Delsarte–Yudin bounds for 130 particles on the sphere S⁶ with the softened repulsion 1/(r² + 1)^(3/2)

N = 130 classical particles lie on the unit sphere in ℝ⁷, and r is the chord between two. The energy E sums 1/(r² + 1)^(3/2) over all 8385 pairs, and E₀ is its minimum.

Bounds are rounded outwards (lower ones down, upper ones up). Gaps come from the printed bounds, and shares of the gap are rounded so that they add up.

With t = x·y = 1 − r²/2, a pair has f(t) = 1/(3 − 2t)^(3/2). The zonal polynomials of S⁶ are P₁ = t, P₂ = (7t² − 1)/6, P₃ = (3t³ − t)/2, P₄ = (33t⁴ − 18t² + 1)/16, P₅ = (143t⁵ − 110t³ + 15t)/48, P₆ = (143t⁶ − 143t⁴ + 33t² − 1)/32, … By the addition theorem, each structure factor S_k = 1 + (1/65) Σ_pairs P_k(t) is a sum of squares. For h = Σ c_k P_k,
E = 8450 c₀ − 65 h(1) + Σ_pairs (f − h) + 65 Σ_(k≥1) c_k S_k,
so E₀ ≥ 8450 c₀ − 65 h(1) if h ≤ f and c₁, c₂, … ≥ 0.

Where should h touch f? The uniform moments are ⟨t^j⟩ = 0, 1/7, 0, 1/21, 0, 5/231, 0, … If S₁ to S_m vanished, a particle's 129 partners would have Σ t^j = 130⟨t^j⟩ − 1 = −1, 123/7, −1, 109/21, −1, 419/231, −1, … up to j = m. Rule m, the Gauss or Radau quadrature for these sums, puts w partners at each root t of a polynomial. As f's derivatives are nonnegative, its Hermite interpolant there is an h ≤ f. Each has c_k ≥ 0, and proves E₀ ≥ 65 Σ w f. The last column is the rule's own 1 + Σ w P_(m+1)(t), which no real configuration can make negative. All entries are calculated from the unrounded t and w.
m | polynomial | t (w) | f(t) | lower bound | S_(m+1)
1 | 129t + 1 | −0.008 (129) | 0.1910 | 1601 | −20
2 | (t + 1)(224t − 29) | −1 (15.67), 0.129 (113.33) | 0.08944, 0.2204 | 1714.3 | −22
3 | 427t² + 21t − 58 | −0.394 (61.56), 0.345 (67.44) | 0.1356, 0.2847 | 1790.9 | −5.7
4 | (t + 1)(261t² − 37t − 29) | −1 (3.28), −0.270 (72.59), 0.412 (53.13) | 0.08944, 0.1502, 0.3114 | 1802.92 | −5.2
5 | 285t³ + 63t² − 81t − 7 | −0.617 (21.92), −0.083 (68.97), 0.479 (38.11) | 0.1148, 0.1775, 0.3428 | 1808.308 | −0.64
6 | (t + 1)(1221t³ + 171t² − 333t − 19) | −1 (0.45), −0.570 (25.47), −0.056 (66.64), 0.486 (36.43) | 0.08944, 0.1187, 0.1821, 0.3465 | 1808.585 | 1.9
At m = 7, 297t⁴ + 924t³ + 90t² − 252t − 19 has a root outside (−1, 1). Rule 6 has S₈ = 3.7, S₉ = −0.74, S₁₀ = 0.074, S₁₁ = 1.1, S₁₂ = 1.8.

For an explicit h of degree 5, round the nodes to −0.6, −0.6, −0.1, −0.1, 0.5, 0.5 (doubled where h is tangent). Calculated unrounded and shown to 7 decimals, f's divided differences are
order 0: 0.1161786, 0.1161786, 0.1746928, 0.1746928, 0.3535534, 0.3535534
order 1: 0.0829847, 0.1170285, 0.1637745, 0.298101, 0.5303301
order 2: 0.0680875, 0.0934921, 0.2238774, 0.3870485
order 3: 0.0508092, 0.1185321, 0.2719518
order 4: 0.0615663, 0.1394725
order 5: 0.0708238
h = 0.1161786 + 0.0829847(t + 0.6) + 0.0680875(t + 0.6)² + 0.0508092(t + 0.6)²(t + 0.1) + 0.0615663(t + 0.6)²(t + 0.1)² + 0.0708238(t + 0.6)²(t + 0.1)²(t − 0.5)
= 0.1924042 + 0.1915301t + 0.1560428t² + 0.1306279t³ + 0.1253077t⁴ + 0.0708238t⁵
= 0.2206631 + 0.2458036 P₁ + 0.1923364 P₂ + 0.1234051 P₃ + 0.0607553 P₄ + 0.023773 P₅.
Here f − h = (t + 0.6)²(t + 0.1)²(t − 0.5)² f⁽⁶⁾(ξ)/720 ≥ 0, h(1) = 0.8667365 and E₀ ≥ 1808.26.

Rule 6 violates S₉ ≥ 0. Linear programs go further, with h ≤ f proved in interval arithmetic.
degree | k > 6 held at S_k ≈ 0 | nearest shells t (w) with w ≥ 0.01, uncertified | lower bound | next S_k ≤ −0.002 (k ≤ 22) | seconds
9 | 9 | −0.55 (25.72), −0.051 (65.74), 0.487 (36.21) | 1808.604 | S₁₀ = −0.60 | 0.06
10 | 9, 10 | −0.439 (18.05), −0.039 (62.81), 0.489 (35.85) | 1808.626 | – | 0.07

The best of 324 numerical descents has, numerically, 28 kinds of site, with t from −0.992 to 0.608. Its verified energy gives 1808.626 ≤ E₀ ≤ 1809.062. Random positions average 1855.66, so the correlation energy (the amount that the upper bound saves) is 46.60. Relative to the correlation energy, the gap is 446% at degree 1, 203% at 2, 39% at 3, 13% at 4, 1.6% at 5, 1.0% at 6, 0.98% at 9 and 0.94% at 10.

Of the remaining gap of 0.436, Σ (f − h) supplies 25.9% (all shares are uncertified, and from unrounded values). Here the trial's pairs are assigned to the relaxed optimum's nearest shell in t:
r | partners, relaxed | partners, trial | share of gap
1.011 | 35.9 | 36.46 | 19.9%
1.441 | 62.8 | 60.48 | 4.8%
1.697 | 18.1 | 21.23 | 0.6%
1.821 | 12.1 | 10.68 | 0.5%
2.000 | 0.22 | 0.15 | 0.1%
The S_k supply 74.1%. Forbidding P_k at degree 10 adds the last column to the relative gap. A 0 means zero within the solvers' tolerance.
k | c_k | relaxed S_k | trial S_k | share of gap | loss
1 | 0.246 | 0 | 2.6×10⁻⁸ | under 0.1% | 1600%
2 | 0.194 | 0 | 0.00014 | 0.4% | 386%
3 | 0.126 | 0 | 0.00077 | 1.5% | 161%
4 | 0.0670 | 0 | 0.0081 | 8.1% | 33%
5 | 0.0277 | 0 | 0.041 | 16.9% | 9.8%
6 | 0.00682 | 0 | 0.34 | 35.1% | 0.28%
7 | 0 | 2.2 | 2.0 | 0% | 0
8 | 0 | 3.0 | 2.2 | 0% | 0
9 | 0.00100 | 0 | 0.46 | 6.9% | 0.089%
10 | 0.000835 | 0 | 0.42 | 5.2% | 0.048%

No slack term can exceed the gap, so a ground state has S₁ ≤ 0.436/(65c₁) ≤ 0.028, or |Σx| ≤ 2.0.